Two-electron density-matrix bounds for doublet CoC at 2.2 Å, (13e, 10o)

The bond is stretched from 1.55 to 2.2 Å. H is the Coulomb Hamiltonian of 13 electrons in the 10 natural orbitals of a ²A₁ CASSCF/cc-pVDZ solution, with 10 inner orbitals (6 a₁, 2 b₁, 2 b₂) kept full. This finite model is defined by its integrals in double precision, and its lower bounds say nothing about the continuum.

Orbitals (C2v labels; main atomic weights):
1 (a₂): Co 3dδ
2 (a₁): σ; C 2s 79%, Co 3d 13%
3 (a₁): σ on Co; Co 3d 85%, C 2s 10%
4 (a₁): σ; Co 4s 51%, C 2p 35%
5 (b₁), 6 (b₂): π; Co 3d 59%, C 2p 40%
7 (a₁): Co 3dδ
8 (b₁), 9 (b₂): π*; C 2p 56%, Co 3d 41%
10 (a₁): σ*; C 2p 53%, Co 4s 29%, non-valence 17%

The determinant Φ with occupations |2222221000⟩ and unpaired spins up lies at −1418.6545 hartree. E is H's lowest doublet eigenvalue, in millihartree (mEh) from there, and −E will be called the correlation energy. How closely does each positivity condition bound E, and what does it forbid?

Energy bounds are rounded outwards (lower ones down, upper ones up). The gaps and percentages that follow come from the printed numbers, and are rounded down where marked ≥.

⟨H⟩ is linear in the one- and two-electron density matrices (the moments), so its minimum under conditions that every state obeys is a lower bound, here certified in interval arithmetic. The minimizing moments are called the optimum. With annihilators a, occupations n = a†a and their total N, ⟨B†B⟩ ≥ 0 for any linear combination B of monomials aa (D), a†a† (Q) or a†a (G). For aaa (T1) or a†aa (T2), the three-electron terms cancel in ⟨B†B + BB†⟩ ≥ 0. With S_z = S = 1/2, the sum rules are ⟨X(N↑ − 7)⟩ = ⟨X(N↓ − 6)⟩ = ⟨XS₊⟩ = 0 for X = 1 or a†a. They fix 21 ↑↑, 42 ↑↓ and 15 ↓↓ electron pairs, and 3, 12 and 6 hole pairs. The 1,968 distinct moments fill blocks of these sizes.
operators | A₁ | A₂ | B₁ | B₂
D, Q, ΔS_z = 0 | 34 | 18 | 24 | 24
D, Q, ΔS_z = ±1 | 12 | 9 | 12 | 12
G, ΔS_z = 0 | 68 | 36 | 48 | 48
G, ΔS_z = ±1 | 34 | 18 | 24 | 24
T1, ΔS_z = ±1/2 | 117 | 105 | 114 | 114
T1, ΔS_z = ±3/2 | 24 | 32 | 32 | 32
T2, ΔS_z = ±1/2 | 401 | 325 | 362 | 362
T2, ΔS_z = ±3/2 | 117 | 105 | 114 | 114

H couples Φ by V = 434 mEh to a function with occupations |2222111110⟩ that lies Δ = 670 above it, so those two alone reach about Δ/2 − √(V² + Δ²/4) = −213. Full CI (3,526 ²A₁ functions) gives a state Ψ with the leading weights |2222221000⟩ 0.197, |2222111110⟩ 0.094, |2222021200⟩ 0.081, |2222201020⟩ 0.081, |2222121100⟩ 0.072, |2222211010⟩ 0.072 and occupations 1.999, 1.996, 1.990, 1.594, 1.245, 1.245, 1.001, 0.756, 0.756, 0.418. With such a weight, Φ may lie well above the Hartree–Fock determinant, which would make relative gaps look smaller. Another doublet lies only about 5.5 mEh higher, so an optimum may resemble a mixture of states more than Ψ. Ψ proves E ≤ −506.02 and is numerically exact, so a lower bound's gap to that is its own slack. Among cheaper upper bounds, CISD (154 functions) gives −363, CISDT (756 functions) gives −425 and CISDTQ (1,955 functions) gives −485, with excitations counted by orbital occupations.

In the ladder, Pauli caps each spin orbital at one electron. An eigenvalue is the least value of a condition's mean square over B with coefficients of norm 1, and the last column has those below −10⁻⁵ of the next two conditions, at each optimum.
conditions | E ≥ | gap | gap over −E | seconds | eigenvalues
D | −17983 | 17476.98 | 3454% | 1.6 | Q −5.5, G −36
D+Pauli | −15683 | 15176.98 | 2999% | 2.0 | Q −1.0, G −11
DQ | −3885 | 3378.98 | 668% | 2.3 | G −2.4, T1 −0.50
DG | −650.3 | 144.28 | 29% | 2.5 | Q −0.43, T1 −0.34
DQG | −553.1 | 47.08 | 9.3% | 2.8 | T1 −0.080, T2 −0.19
DQG+T1 | −544.7 | 38.68 | 7.6% | 5.7 | T2 −0.14
DQG+T2 | −515.23 | 9.21 | 1.8% | 40 | T1 −0.0027
DQG+T1+T2 | −514.95 | 8.93 | 1.8% | 45 | –

D alone lets orbital 7 [Co 3dδ] hold 6.49 electrons, and Pauli closes 13% of the D gap.

The D+Pauli optimum violates Q, for example on orbital 7 [Co 3dδ]. For B = a†₇↑a†₇↓, B†B = (1−n₇↑)(1−n₇↓) = 1 − n₇↑ − n₇↓ + n₇↑n₇↓ has the rounded mean 0.000 in Ψ, but −1.000 in that optimum. In all, Q closes 78% of the D+Pauli gap. Imposing this inequality alone gives E ≥ −15628, or 0.5% of the gain from Q.

The DQ optimum violates G, for example on orbitals 5, 6 [π] and 8, 9 [π*]. Take B₁ = a†₆↓a₉↓ and B₂ = a†₅↑a₈↑.
rounded mean of | Ψ | DQ
B₁†B₁ = (1−n₆↓)n₉↓ = n₉↓ − n₆↓n₉↓ | 0.282 | 0.233
B₂†B₂ = (1−n₅↑)n₈↑ = n₈↑ − n₅↑n₈↑ | 0.270 | −0.008
B₁†B₂ = a†₉↓a₆↓a†₅↑a₈↑ = −a†₅↑a†₉↓a₈↑a₆↓ | 0.080 | 0.692
The last column's −0.008 for B₂ is already impossible, and the cross term makes it worse. For B = B₁ − B₂, ⟨B†B⟩ = 0.233 − 0.008 − 2×0.692 = −1.159, against 0.392 in Ψ. In all, G closes 99% of the DQ gap. Imposing this 2×2 block alone gains next to nothing. All of G on these 4 orbitals gives E ≥ −3864, or 0.6% of the gain from G.

The DG optimum violates Q, for example on orbital 1 [Co 3dδ]. For B = a†₁↑a†₁↓, B†B = (1−n₁↑)(1−n₁↓) = 1 − n₁↑ − n₁↓ + n₁↑n₁↓ has the rounded mean 0.000 in Ψ, but −0.107 in that optimum. In all, Q closes 67% of the DG gap. Imposing this inequality alone gives E ≥ −647.8, or 2.6% of the gain from Q.

The DQG optimum violates T1, for example on orbitals 3 [σ on Co], 5, 6 [π] and 8, 9 [π*]. Take B₁ = a₉↓a₆↓a₃↓ and B₂ = a₈↓a₅↓a₃↓ (braces are anticommutators).
rounded mean of | Ψ | DQG
{B₁†, B₁} = n₃↓n₆↓n₉↓ + (1−n₃↓)(1−n₆↓)(1−n₉↓) = 1 − n₃↓ − n₆↓ − n₉↓ + n₃↓n₆↓ + n₃↓n₉↓ + n₆↓n₉↓ | 0.055 | 0.000
{B₂†, B₂} = n₃↓n₅↓n₈↓ + (1−n₃↓)(1−n₅↓)(1−n₈↓) | 0.055 | 0.000
{B₁†, B₂} = [n₃↓ + (1−n₃↓)]a†₆↓a†₉↓a₈↓a₅↓ = a†₆↓a†₉↓a₈↓a₅↓ | 0.002 | 0.032
In the last column B₁ has a mean square of about zero, which by Cauchy–Schwarz leaves no room for such a cross term. For B = B₁ − B₂, ⟨B†B + BB†⟩ = 0.000 + 0.000 − 2×0.032 = −0.064, against 0.106 in Ψ. In all, T1 closes 18% of the DQG gap. Imposing this 2×2 block alone gains next to nothing. All of T1 on these 5 orbitals gives E ≥ −552.4, or 8.3% of the gain from T1.

The DQG optimum violates T2, for example on orbitals 5, 6 [π], 7 [Co 3dδ] and 8, 9 [π*]. Take B₁ = a†₇↑a₉↓a₆↓ and B₂ = a†₇↑a₈↓a₅↓.
rounded mean of | Ψ | DQG
{B₁†, B₁} = n₆↓(1−n₇↑)n₉↓ + (1−n₆↓)n₇↑(1−n₉↓) = n₇↑ − n₆↓n₇↑ + n₆↓n₉↓ − n₇↑n₉↓ | 0.059 | 0.007
{B₂†, B₂} = n₅↓(1−n₇↑)n₈↓ + (1−n₅↓)n₇↑(1−n₈↓) | 0.059 | 0.007
{B₁†, B₂} = [(1−n₇↑) + n₇↑]a†₆↓a†₉↓a₈↓a₅↓ = a†₆↓a†₉↓a₈↓a₅↓ | 0.002 | 0.032
In the last column the cross term's size exceeds the Cauchy–Schwarz limit √(0.007×0.007) = 0.007. For B = B₁ − B₂, ⟨B†B + BB†⟩ = 0.007 + 0.007 − 2×0.032 = −0.050, against 0.114 in Ψ. In all, T2 closes 80% of the DQG gap. Imposing this 2×2 block alone gains next to nothing. All of T2 on these 5 orbitals gives E ≥ −552.6, or 1.3% of the gain from T2.

The DQG+T1 optimum violates T2, for example on orbitals 4 [σ], 7 [Co 3dδ] and 10 [σ*]. Take B₁ = a†₇↓a₄↓a₄↑ and B₂ = a†₇↑a₁₀↑a₄↑.
rounded mean of | Ψ | DQG+T1
{B₁†, B₁} = n₄↑n₄↓(1−n₇↓) + (1−n₄↑)(1−n₄↓)n₇↓ = n₇↓ + n₄↑n₄↓ − n₄↑n₇↓ − n₄↓n₇↓ | 0.603 | 0.404
{B₂†, B₂} = n₄↑(1−n₇↑)n₁₀↑ + (1−n₄↑)n₇↑(1−n₁₀↑) | 0.069 | 0.021
{B₁†, B₂} = [n₄↑ + (1−n₄↑)]a†₄↓a†₇↑a₁₀↑a₇↓ = a†₄↓a†₇↑a₁₀↑a₇↓ | −0.158 | −0.109
In the last column the cross term's size exceeds the Cauchy–Schwarz limit √(0.404×0.021) = 0.092. For B = B₁ + 3B₂, ⟨B†B + BB†⟩ = 0.404 + 9×0.021 − 6×0.109 = −0.061, against 0.276 in Ψ. In all, T2 closes 77% of the DQG+T1 gap. Imposing this 2×2 block alone gains next to nothing. All of T2 on these 3 orbitals gains next to nothing.

The optima's moments, here and above, are uncertified. In this selection, n with no arrow counts both spins, and S is an orbital's spin.
rounded mean of | Ψ | DQG+T1+T2 | DQG+T1 | DQG | DQ
n₁ | 1.999 | 1.859 | 1.558 | 1.515 | 1.578
n₂ | 1.996 | 1.983 | 1.961 | 1.959 | 1.528
n₃ | 1.990 | 1.842 | 1.563 | 1.575 | 1.879
n₄ | 1.594 | 1.572 | 1.548 | 1.599 | 1.600
n₅, n₆ | 1.245 | 1.321 | 1.423 | 1.431 | 1.002
n₇ | 1.001 | 1.156 | 1.361 | 1.401 | 1.000
n₈, n₉ | 0.756 | 0.758 | 0.853 | 0.831 | 1.001
n₁₀ | 0.418 | 0.431 | 0.459 | 0.428 | 1.410
a†₈↑a†₈↓a₅↓a₅↑ | −0.319 | −0.284 | −0.230 | −0.236 | −0.276
a†₁₀↑a†₁₀↓a₄↓a₄↑ | −0.299 | −0.289 | −0.288 | −0.355 | 0.000
a†₁₀↑a†₁₀↓a₂↓a₂↑ | −0.021 | −0.022 | −0.043 | −0.043 | 0.000
S₇·S₈ | −0.073 | −0.063 | −0.055 | −0.055 | 0.112
S₅·S₈ | 0.071 | 0.040 | 0.022 | 0.009 | 0.357

So −514.95 ≤ E ≤ −506.02. CISD provably holds at least 363/553.1 ≥ 65.6% of the correlation energy by DQG, and 363/514.95 ≥ 70.4% by DQG+T1+T2.